Casimir inequalities for the spin-½ Heisenberg four-leg ladder

Each cell n ∈ ℤ has spins aₙ, bₙ, cₙ and dₙ of length ½ (ħ = 1), and

H = Σₙ [2 (aₙ·aₙ₊₁ + bₙ·bₙ₊₁ + cₙ·cₙ₊₁ + dₙ·dₙ₊₁) + aₙ·bₙ + bₙ·cₙ + cₙ·dₙ].

Bound the ground-state energy per cell, e, in exact rationals by adding angular momenta.

Bounds and percentage ranges are rounded outwards (lower ends down, upper ends up). The gap and percentages come from the printed bounds.

Averaged over n, let x = ⟨aₙ·aₙ₊₁ + dₙ·dₙ₊₁⟩/2, y = ⟨bₙ·bₙ₊₁ + cₙ·cₙ₊₁⟩/2, z = ⟨aₙ·bₙ + cₙ·dₙ⟩/2 and u = ⟨bₙ·cₙ⟩, so that e = 4x + 4y + 2z + u. A block here is two groups of spins, with one coupling inside each and one between them. The pairs in a group of total length A add up to [A(A + 1) − Σs(s + 1)]/2, and groups of lengths A ≥ B have a scalar product in [−B(A + 1), AB]. A block's lowest level, averaged over its images under the lattice's symmetries, is a linear inequality on the means, and a linear program combines these.

Single bonds give x ≥ −3/4, y ≥ −3/4, z ≥ −3/4 and u ≥ −3/4, so e ≥ −3 − 3 − 3/2 − 3/4 = −33/4 = −8.25.

Blocks of three spins:
- a₂·(a₁ + a₃) ≥ −½×(1 + 1), so x ≥ −1/2 (the last optimum had −3/4).
- a₁·(b₁ + a₂) ≥ −½×(1 + 1), so x + z ≥ −1 (was −3/2).
- b₂·(b₁ + b₃) ≥ −½×(1 + 1), so y ≥ −1/2 (was −3/4).
- b₁·(a₁ + c₁) ≥ −½×(1 + 1), so z + u ≥ −1 (was −3/2).
Then e = 3x + (x + z) + 4y + (z + u) ≥ −3/2 − 1 − 2 − 1 = −11/2 = −5.5. An optimal point is x = −1/2, y = −1/2, z = −1/2, u = −1/2.

Blocks of four spins:
- a₂·(a₁ + b₂ + a₃) ≥ −½×(3/2 + 1), so 2x + z ≥ −5/4 (was −3/2).
- b₂·(b₁ + c₂ + b₃) ≥ −½×(3/2 + 1), so 2y + u ≥ −5/4 (was −3/2).
Then e = 2(2x + z) + 2y + (2y + u) ≥ −5/2 − 1 − 5/4 = −19/4 = −4.75. An optimal point is x = −1/2, y = −1/2, z = −1/4, u = −1/4. Such blocks of five or six gain nothing in x, y, z and u alone.

All two-group blocks of up to six among nine consecutive spins (ordered a₁, b₁, c₁, d₁, a₂, …), with 16 unknowns, stay at −19/4.

From above, take products of blocks in which two groups at full length are coupled to their least total spin. The projection theorem gives the moments, and a bond between blocks has their product. Periods of 1 and 2 cells were searched.
- Single spins, repeated every two cells: point a₁, c₁, b₂, d₂ up and b₁, d₁, a₂, c₂ down. Then x = −1/4, y = −1/4, z = −1/4 and u = −1/4, so e ≤ −11/4 = −2.75.
- Pairs, repeated every two cells: couple a₁ with a₂ to a singlet, so that ⟨a₁·a₂⟩ = −3/4; likewise b₁ with b₂; likewise c₁ with c₂; likewise d₁ with d₂. Then x = (−2×3/4 + 2×0)/4 = −3/8, y = (−2×3/4 + 2×0)/4 = −3/8, z = 0 and u = 0, so e ≤ −3.
- Up to four spins: nothing lower was found.

Numerically, weighted clusters of 13 spins certify e ≥ −4.372 (0.7 s for the best cluster tried), and a matrix-product state of bond dimension 32 certifies e ≤ −3.986 (2 s). The gap between the rational bounds −19/4 and −3 is 1.75, about 44% of |e| ≈ 3.986. By the numerical bounds, the rational lower bound's own error is 21 to 44% of that gap.

The matrix-product state has x = −0.4126, y = −0.3910, z = −0.2622 and u = −0.2480 (uncertified). Its excess over −19/4, which includes its own error, is the sum of each inequality's slack times its multiplier:

inequality | slack | multiplier | product
2x + z ≥ −5/4 | 0.1626 | 2 | 0.3252
y ≥ −1/2 | 0.1090 | 2 | 0.2180
2y + u ≥ −5/4 | 0.2200 | 1 | 0.2200

These products, from the rounded means, add up to 0.7632.

With coupling J on the z and u bonds, e = 4x + 4y + 2Jz + Ju. Other blocks then matter too:
- b₂·(b₁ + a₂ + b₃) ≥ −½×(3/2 + 1), so 2y + z ≥ −5/4.
- b₂·(b₁ + a₂ + c₂ + b₃) ≥ −½×(2 + 1), so 2y + z + u ≥ −3/2.

J | optimal x, y, z, u | e ≥
0 to 2 | −1/2, −1/2, −1/4, −1/4 | −4 − (3/4)J
2 to 8 | −1/4, −1/4, −3/4, −1/4 | −2 − (7/4)J